Closed-form bounds for an acyclic C₁₃H₁₅ non-Kekulé triradical in the Hubbard model

The molecule is C₁₃H₁₅, with the SMILES [CH2]C(=C)C=C([CH2])C=C(C=C)C([CH2])=C. Its 13 carbons, numbered in that order, have one π orbital each, and the 12 bonds are 1–2–3, 4–5–6, 7–8–9–10, 11–12, 2–4, 5–7, 8–11 and 11–13. The Hamiltonian is H = −t Σ hᵢⱼ + U Σ nᵢ↑nᵢ↓, where hᵢⱼ = Σσ (c†ᵢσ cⱼσ + h.c.) hops along a bond. Here t = 1 and U = 12, so energies are in units of t.

We bracket E₀, the lowest energy of this finite lattice model with 13 π electrons, from the bond graph and its spectrum. Working figures are rounded, while bounds come from interval arithmetic.

Bounds are rounded outwards (lower ones down, upper ones up), and working figures to the nearest. Gaps and percentages come from the printed bounds.

The graph is bipartite, with the seven atoms 1, 3, 4, 6, 7, 9 and 11 on one sublattice and six on the other, so by Lieb's theorem the ground state has spin 1/2. Its adjacency matrix A has three zero eigenvalues, and the others are ±x, where y = x² solves y⁵ − 12y⁴ + 51y³ − 92y² + 65y − 10 = 0. So x = 2.1889, 1.9021, 1.4142, 1.1756 and 0.4569. Dropping the repulsion gives E₀ ≥ −2Σx ≥ −14.276.

Langer and Mattis's bound splits H − 39 by spin, into two copies of Tσ + 3Σsᵢ(nᵢσ − ½), where Tσ is one spin's hopping and sᵢ = 2nᵢ,−σ − 1 = ±1 is conserved. With s the diagonal matrix of those signs, each is at least −½tr√(A² + 9 − 3(As + sA)). Changing sign on one sublattice reverses only the last term, so by concavity it can be dropped:
E₀ ≥ 39 − tr√(A² + 9) ≈ 39 − 2(3.7137 + 3.5522 + 3.3166 + 3.2221 + 3.0346) − 3×3 = −3.6784, and the certified bound is E₀ ≥ −3.679.

Counting closed walks avoids the eigenvalues. From tr A² = 24, Jensen's inequality gives E₀ ≥ 39 − 13√(24/13 + 9) ≥ −3.814. The graph has 12 bonds, 15 two-bond paths, 14 three-bond paths and four three-armed stars, so tr A⁴ = 2×12 + 4×15 = 84 and tr A⁶ = 2×12 + 12×15 + 6×14 + 12×4 = 336. The Gauss rule with these moments of y = x² has nodes at the roots of 43y² − 196y + 84, 0.479 and 4.079, with weights 8.063 and 4.937. It can only overestimate √(y + 9), whose fourth derivative is negative, so E₀ ≥ −3.679, which recovers 100% of the 0.135 that Jensen lost at these digits.

For upper bounds, let the two spins fill the negative levels of −A with opposite staggered potentials ±Δ. At Δ = 5.8, with ω = √(x² + Δ²), each eigenvalue ±x contributes −x²/ω to the hopping energy and Δ/ω to the total staggered moment.

x | eigenvalues | ω | x²/ω | Δ/ω
2.1889 | 2 | 6.1993 | 0.7729 | 0.9356
1.9021 | 2 | 6.1039 | 0.5927 | 0.9502
1.4142 | 2 | 5.9699 | 0.3350 | 0.9715
1.1756 | 2 | 5.9179 | 0.2335 | 0.9801
0.4569 | 2 | 5.8180 | 0.0359 | 0.9969
0.0000 | 3 | 5.8000 | 0.0000 | 1.0000

The hopping energy is −3.9400, and the moment per atom is m = 0.97451. Each atom's double occupancy is (1 − mᵢ²)/4, and uneven moments only lower the total, so this spin-density wave's repulsion is at most 39(1 − m²) ≈ 1.9629, and E₀ ≤ −1.977. A self-consistent unrestricted determinant reaches −1.982, with |n↑ − n↓| = 0.99 (1, 3, 6, 10, 12, 13), 0.97 (4, 7, 9) and 0.96 (2, 5, 8, 11) on the atoms in brackets.

A product of singlets puts the two-electron ground state on 2–4, 5–6, 7–8, 9–10 and 11–13 (6 − √40 = −0.3246 each), and leaves one electron on each of atoms 1, 3 and 12. The other seven bonds average to zero, so E₀ ≤ −1.622.

With the unrestricted determinant, −3.679 ≤ E₀ ≤ −1.982, a gap of 86% of that state's binding energy from separate atoms. The ground state is also a trial state at any other U′, with energy E₀ + (U′ − 12)D, where D = Σ⟨nᵢ↑nᵢ↓⟩. Langer and Mattis's bound is −6.575 at U′ = 5.5 and −1.190 at U′ = 40, so (−1.190 + 1.982)/28 ≤ D ≤ (−1.982 + 6.575)/6.5. The mean double occupancy D/13 therefore lies between 0.002 and 0.055.